The Hartree–Fock weight in AlP, from energy moments

AlP has a bond of 2.08 Å, with z pointing from Al to P. Ĥ is the Coulomb Hamiltonian of 8 electrons (20 more are frozen) in 8 orbitals: 7σ² 8σ² 3π⁴ of Hartree–Fock (RHF) in cc-pVTZ, and the 4 virtual combinations closest to the STO-3G space. Its rounded integrals define a finite-basis problem, not the continuum one. Energies are in mEh, with totals counted from E(RHF) = −582.550 Eh. The Fock levels are 7σ −734 (80% on P), 8σ −396 (66% on Al), 3π −296 (79% on P), 9σ 19 (51% on Al), 4π 244 (79% on Al) and 10σ 554 (63% on Al). Percentages are uncertified weights of orbitals on atoms and, below, of vectors in excitations i → a of the RHF determinant (only the largest are listed).

ψ is the lowest of 492 ¹A₁ states (in C₂v), with energy E₀. Bound w = |⟨Φ|ψ⟩|², for the RHF determinant Φ, from its Lanczos coefficients a_k (diagonal) and b_k, which encode its energy moments, and a sharp floor under the second level. Bounds are rounded outwards. Widths are taken from the printed bounds; other table entries, intermediate steps and diagnostics use unrounded values.

As exceptions, (V/D)², the share of the variance and the share of the slack come from the printed numbers.

The second ¹A₁ level (92% 3π² → 9σ²), rounded down, is β = 88. A verified Cholesky factorization of Ĥ − β plus a rank-one term proves that only ψ lies below it (this step needs the whole matrix, and is not timed below). So w is Φ's whole weight below 88. These are the heaviest excitations in ψ, each with the norm V and mean energy D of its part of ĤΦ, and the first-order weight (V/D)² (all uncertified):
excitation | coupling V | energy D | (V/D)² | weight in ψ
8σ² → 9σ² | 95 | 409 | 0.054 | 0.033
8σ 3π → 9σ 4π | 135 | 713 | 0.036 | 0.028
3π² → 4π² | 116 | 918 | 0.016 | 0.013
3π → 4π | 0 | – | 0 | 0.0062
8σ² → 4π² | 77 | 814 | 0.0089 | 0.0055

Their V² make up 70% of the variance, b₁² = 258.34². With a₁ = 0, Cantelli's inequality gives w ≥ 88²/(88² + 258.34²) ≈ 0.103. Next, a₂ = 1071.76, so the Ritz values are 535.88 ∓ √(535.88² + 258.34²) = −59.02 and 1130.78. As E₀ is below the first, averaging (Ĥ − 1130.78)² in Φ gives w ≤ (258.34² + 1130.78²)/1189.80² ≈ 0.951 (Gauss). For the other side, the pivots of the Lanczos matrix minus β start from d₁ = −88, with d₂ = 1071.76 − 88 + 258.34²/88 = 1742.2. Closing the chain with a* = β + b₂²/d₂ = 88 + 611.90²/1742.2 = 302.9 makes β an eigenvalue, with the levels −158.9, 88 and 1445.6 (Gauss–Radau) and the lowest eigenvector (1, −0.6152, 0.8150). No spectrum with these moments has less weight below β (Chebyshev–Markov–Stieltjes), so w ≥ 1/(1 + 0.6152² + 0.8150²) ≈ 0.489.

Repeating this for 10 steps (1 ms to find a_k and b_k), the lowest levels also enclose E₀ (Lehmann, Ritz). The last column uses the uncertified w = 0.8921:
k | a_k | b_k | d_k | a* | E₀ ≥ | E₀ ≤ | w ≥ | w ≤ | width/(1 − w)
1 | 0 | 258 | −88 | −670 | −758.5 | 0 | 0.103 | 1 | 8.3
2 | 1072 | 612 | 1742 | 303 | −159.0 | −59.0 | 0.489 | 0.951 | 4.3
3 | 2057 | 1156 | 1754 | 850 | −99.5 | −69.1 | 0.717 | 0.928 | 2.0
4 | 3005 | 1692 | 2155 | 1416 | −84.9 | −72.2 | 0.811 | 0.918 | 0.99
5 | 3555 | 1977 | 2139 | 1915 | −80.3 | −73.8 | 0.847 | 0.911 | 0.59
6 | 3883 | 1892 | 1968 | 1906 | −78.5 | −74.9 | 0.865 | 0.904 | 0.36
7 | 3652 | 1498 | 1746 | 1373 | −77.4 | −75.6 | 0.876 | 0.899 | 0.21
8 | 3189 | 1291 | 1816 | 1006 | −76.73 | −76.00 | 0.884 | 0.895 | 0.10
9 | 2876 | 1399 | 1870 | 1134 | −76.42 | −76.11 | 0.8888 | 0.8938 | 0.046
10 | 2718 | 1370 | 1584 | 1273 | −76.31 | −76.16 | 0.8906 | 0.8932 | 0.024

At k = 3, 83% of the slack is in the lower bound, whose spectrum puts 0.24 at 88. The true second level has no weight, and the heaviest excited levels have 0.014 at 141 (64% 8σ → 9σ), 0.025 at 258 (50% 8σ² → 9σ²) and 0.012 at 743 (27% 8σ 3π² → 9σ 4π²), uncertified. Lowering β to 6 or −43 would leave w ≥ 0.415 or 0.065. Knowing E₀ = −76.23 would give Eckart's w ≥ 88/164.23 ≈ 0.535, and Gordon's w ≤ 1/(1 + (76.23/258.34)²) ≈ 0.920, and then [0.827, 0.906] at k = 2, [0.869, 0.900] at k = 3 and [0.881, 0.896] at k = 4.

Varying Al–P, with new orbitals each time:
Al–P | b₁ | a₂ | b₂ | β | w ≥ (Cantelli) | w at k = 2 | w later | heaviest excitation
1.80 Å | 273 | 1195 | 659 | 159 | 0.252 | [0.656, 0.955] | [0.9039, 0.9077] at k = 8 | 3.7% 8σ² → 9σ²
2.08 Å | 258 | 1072 | 612 | 88 | 0.103 | [0.489, 0.951] | [0.8888, 0.8938] at k = 9 | 3.3% 8σ² → 9σ²
2.40 Å | 228 | 945 | 517 | 39 | 0.028 | [0.339, 0.951] | [0.8831, 0.8864] at k = 12 | 3.1% 8σ 3π → 9σ 4π
2.80 Å | 203 | 859 | 390 | 34 | 0.027 | [0.411, 0.953] | [0.9057, 0.9090] at k = 12 | 1.8% 8σ 3π → 9σ 4π
3.30 Å | 191 | 818 | 297 | 62 | 0.095 | [0.659, 0.954] | [0.9283, 0.9316] at k = 10 | 1.8% 8σ² → 4π²

So w is lower at 2.40 Å than at any other value shown.